Consistent marginals for the spin-1 XXZ chain with a field along z

Each site n ∈ ℤ has a spin Sₙ of length 1 (ħ = 1), and

H = Σₙ [SˣₙSˣₙ₊₁ + SʸₙSʸₙ₊₁ + 3 SᶻₙSᶻₙ₊₁ − Sᶻₙ].

Bound the ground-state energy per site, e, by requiring a cluster's density matrix to look translation invariant.

Gaps and percentages come from the printed, rounded numbers, unless stated otherwise.

On S₁S₂S₃, sharing each term equally among its copies gives

K = (1/2) (Sˣ₁Sˣ₂ + Sʸ₁Sʸ₂ + Sˣ₂Sˣ₃ + Sʸ₂Sʸ₃) + (3/2) (Sᶻ₁Sᶻ₂ + Sᶻ₂Sᶻ₃) − (1/3) (Sᶻ₁ + Sᶻ₂ + Sᶻ₃),

whose translates add up to H. The lowest sectors of K begin at −2.837 for total Sᶻ = −1 (6 states), −2.186 for 0 (7) and −3.504 for 1 (6). The lowest is a root of 108λ³ + 432λ² + 117λ − 248. So e ≥ −3.504 (bounds are verified and rounded outwards). Averaged over translations, the true state has the same reduced density matrix (marginal) on S₁S₂ and S₂S₃, and minimizing ⟨K⟩ under that condition raises the bound to −3.139. To see what matters, each row below requires one more operator to have the same mean on all its copies in the cluster. Each was picked for its gain and simplicity, from up to 13 tried at that step.

operator | copies' means in the previous optimal density matrix | e ≥ | part of the full gain so far
Sᶻₙ | 0.97, −0.94, 0.97 | −3.173 | 91%
(Sᶻₙ)² | 0.969, 0.944, 0.969 | −3.144 | 99%

The multipliers of these conditions add terms that cancel between translates. Rounded, they give the certificate

K′ = 0.5 (Sˣ₁Sˣ₂ + Sʸ₁Sʸ₂) + 0.5 (Sˣ₂Sˣ₃ + Sʸ₂Sʸ₃) + 1.5 Sᶻ₁Sᶻ₂ + 1.5 Sᶻ₂Sᶻ₃ − 0.25 Sᶻ₁ − 0.5 Sᶻ₂ − 0.25 Sᶻ₃ + (Sᶻ₁)² − 2 (Sᶻ₂)² + (Sᶻ₃)².

On |1, 1, −1⟩, |1, 0, 0⟩, |1, −1, 1⟩, |0, 1, 0⟩, |0, 0, 1⟩, |−1, 1, 1⟩ the matrix is [[−0.5, 0.5, 0, 0, 0, 0], [0.5, 0.75, 0.5, 0.5, 0, 0], [0, 0.5, −3, 0, 0.5, 0], [0, 0.5, 0, −2.5, 0.5, 0], [0, 0, 0.5, 0.5, 0.75, 0.5], [0, 0, 0, 0, 0.5, −0.5]]. The lowest sectors of K′ begin at −3.125 for total Sᶻ = −1, −3.043 for 0 and −3.1631 for 1. The lowest is a root of 16λ⁴ + 84λ³ + 72λ² − 137λ − 97. So e ≥ −3.164. The last row's −3.144 uses the multipliers before rounding, and the full −3.139 uses all the conditions, in separate certificates.

On S₁…S₄, equal shares give −3.1584, and equal marginals on S₁S₂S₃ and S₂S₃S₄ give −3.1242.

operator | copies' means in the previous optimal density matrix | e ≥ | part of the full gain so far | lost if only this row is dropped (from unrounded values)
SᶻₙSᶻₙ₊₁ | −0.952, −0.917, −0.952 | −3.1268 | 92% | 4%
Sᶻₙ(Sᶻₙ₊₁)² | 0.011, 0.000, −0.011 | −3.1256 | 96% | 6%
(Sᶻₙ)²(Sᶻₙ₊₁)² | 0.955, 0.950, 0.958 | −3.1246 | 99% | 3%

Rounded, the multipliers of these conditions give

K″ = 0.35 (Sˣ₁Sˣ₂ + Sʸ₁Sʸ₂) + 0.3 (Sˣ₂Sˣ₃ + Sʸ₂Sʸ₃) + 0.35 (Sˣ₃Sˣ₄ + Sʸ₃Sʸ₄) + 0.4 Sᶻ₁Sᶻ₂ + 2.05 Sᶻ₂Sᶻ₃ + 0.55 Sᶻ₃Sᶻ₄ − 0.25 Sᶻ₁ − 0.25 Sᶻ₂ − 0.25 Sᶻ₃ − 0.25 Sᶻ₄ + 0.15 Sᶻ₁(Sᶻ₂)² − 0.15 Sᶻ₃(Sᶻ₄)² + 0.25 (Sᶻ₁)²(Sᶻ₂)² − 0.6 (Sᶻ₂)²(Sᶻ₃)² + 0.35 (Sᶻ₃)²(Sᶻ₄)².

The lowest sectors of K″ begin at −2.881 for total Sᶻ = −1, −3.12612 for 0 and −3.093 for 1. So e ≥ −3.1262. The last row's −3.1246 uses the multipliers before rounding, and the full −3.1242 uses all the conditions, in separate certificates.

Matrix-product states of bond dimension χ give e ≤ −3.1115 (χ = 2), −3.1126 (χ = 4) and −3.1127 (χ = 8 to 32). The best product state found has −3.0000, so the correlation energy is about 0.1127. The table's three lower bounds impose no condition, equal means for the terms of H, and equal marginals. The gap from the third to −3.1127 is given relative to the correlation energy.

cluster | states | no condition | terms of H | marginals | gap | time
S₁S₂ | 9 | −3.562 | −3.562 | −3.562 | 399% | 0.05 s
S₁S₂S₃ | 27 | −3.504 | −3.173 | −3.139 | 23% | 0.07 s
S₁…S₄ | 81 | −3.1584 | −3.1256 | −3.1242 | 10% | 0.1 s
S₁…S₅ | 243 | −3.342 | −3.1166 | −3.1144 | 1.5% | 0.5 s

Hence −3.1144 ≤ e ≤ −3.1127. The lower bound comes from the marginals on S₁…S₅, by a separate certificate that is not printed. On S₁…S₅, operators outside H close 56% of the gap left at −3.1166.

uncertified mean | optimum on 3 spins | on 5 | trial state
SˣₙSˣₙ₊₁ + SʸₙSʸₙ₊₁ | −0.303 | −0.237 | −0.229
SᶻₙSᶻₙ₊₁ | −0.945 | −0.959 | −0.961
Sᶻₙ | 0.001 | 0.000 | 0.000
(Sᶻₙ)² | 0.964 | 0.973 | 0.975

The optimum has entropy 1.00 bits on S₁S₂S₃ but 1.23 on S₁S₂, a drop that no translation-invariant state can have. On S₁…S₅ the drop is 0.18 bits.